The transverse-field Ising model on an 8-site fragment of the kagome lattice, at Γ = 0.5

With Pauli matrices on 8 sites, H = C − Γ Σ Xᵢ and C = Σ J ZᵢZⱼ over 10 bonds:
J = 2 on 1–2, 1–3, 2–4
J = 1 on 6–7
J = −1 on 3–5, 3–6, 4–7, 4–8, 5–6, 7–8
Bound the lowest energy E₀.

Bounds are rounded outwards (lower ones down, upper ones up), and the values g(b) are rounded down before they are summed. Errors come from the printed bounds.

C is least, −13, in 2 configurations, such as {2,3,5,6} down. So −13 − 8×0.5 = −17 ≤ E₀ ≤ −13. Give each site half of its bonds' energy, of size at most ½Σ|J|. Xᵢ anticommutes with that, so E₀ ≥ −2×√(0.5² + 1²) − 2×√(0.5² + 1.5²) − 4×√(0.5² + 2²) ≥ −13.645.

No off-diagonal element is positive, so E₀ ≥ min Hψ/ψ over configurations, for any ψ > 0 (Barta). Take ψ = r^(C/2) with r = 0.57. If flipping site i raises C by 2bᵢ, then Hψ/ψ = Σ g(bᵢ) with g(b) = −b/2 − 0.5×0.57ᵇ, which is at least −2.053 at b = 4, −1.593 at 3, −1.163 at 2, −0.785 at 1, −0.5 at 0, −0.378 at −1, −0.539 at −2, −1.2 at −3, −2.737 at −4. The worst configuration at each value of C:
C | configurations | down spins of the worst | Hψ/ψ
−13 | 2 | {2,3,5,6} | 4g(4) + 2g(3) + 2g(2) ≥ −13.724
−9 | 4 | {2,3,6} | 3g(4) + g(3) + 2g(2) + g(1) + g(−2) ≥ −11.402
−7 | 14 | {2,3,5} | 3g(4) + 2g(2) + g(1) + g(0) + g(−3) ≥ −10.97
−5 | 40 | {2,5,6} | 2g(4) + g(3) + g(2) + g(1) + 2g(0) + g(−4) ≥ −11.384
−3 | 20 | {2,3,6,7} | 2g(4) + 2g(2) + g(0) + g(−1) + g(−2) + g(−3) ≥ −9.049
−1 | 36 | {1,2,3,6} | g(4) + g(3) + g(2) + g(1) + g(0) + 2g(−2) + g(−4) ≥ −9.909
1 | 56 | {1,2,3} | g(4) + g(2) + g(1) + 2g(0) + g(−1) + 2g(−4) ≥ −10.853
3 | 38 | {5,6} | g(3) + g(2) + g(1) + 2g(0) + 3g(−4) ≥ −12.752
5 | 28 | {5} | g(2) + g(1) + g(0) + g(−1) + 2g(−2) + 2g(−4) ≥ −9.378
7 | 8 | {1,2,3,4,6} | 2g(1) + g(0) + 2g(−2) + 3g(−4) ≥ −11.359
9 | 10 | {1,2,3,4} | 2g(0) + 2g(−1) + 4g(−4) ≥ −12.704
So Barta's bound is E₀ ≥ −13.724.

The eigenvector certifies −13.33388 ≤ E₀ ≤ −13.33387. It has mean X ≈ 0.17, and weight ≈ 0.94 on the 2 minima of C. Optimized Barta and Rayleigh bounds, with sizes counted after symmetry, and errors from that upper end relative to the 0.33387 that it gains below −13:
  log ψ ∝ C (1 parameter): −13.697 (109%) and −13.194 (42%)
  a weight per bond (6 parameters): −13.442 (32%) and −13.208 (38%)
  + ZᵢZⱼ at distance 2 (11 parameters): −13.359 (7.5%) and −13.308 (7.7%)
  + all ZᵢZⱼ (16 parameters): −13.347 (3.9%) and −13.322 (3.6%)
  + any function of each bᵢ (18 parameters): −13.3385 (1.4%) and −13.3286 (1.6%)
Minimizing ⟨H⟩ subject only to ⟨O†O⟩ ≥ 0 needs no enumeration. It gives −13.403 (21%; 52 moments) with O spanned by 1 and single Paulis, −13.403 (21%; 99 moments) with bond ZZ too and −13.3350 (0.34%; 540 moments, 0.1 s) with all bond strings.

The two simple lower bounds at other fields, each retuned:
Γ | anticommutation ≥ | r | Barta ≥ | E₀ ≤
0.25 | −13.17 | 0.47 | −13.22 | −13.08
1 | −15.38 | 0.674 | −15.36 | −14.34
3 | −27.46 | 0.8486 | −27.22 | −25.72
10 | −81.12 | 0.9508 | −80.98 | −80.48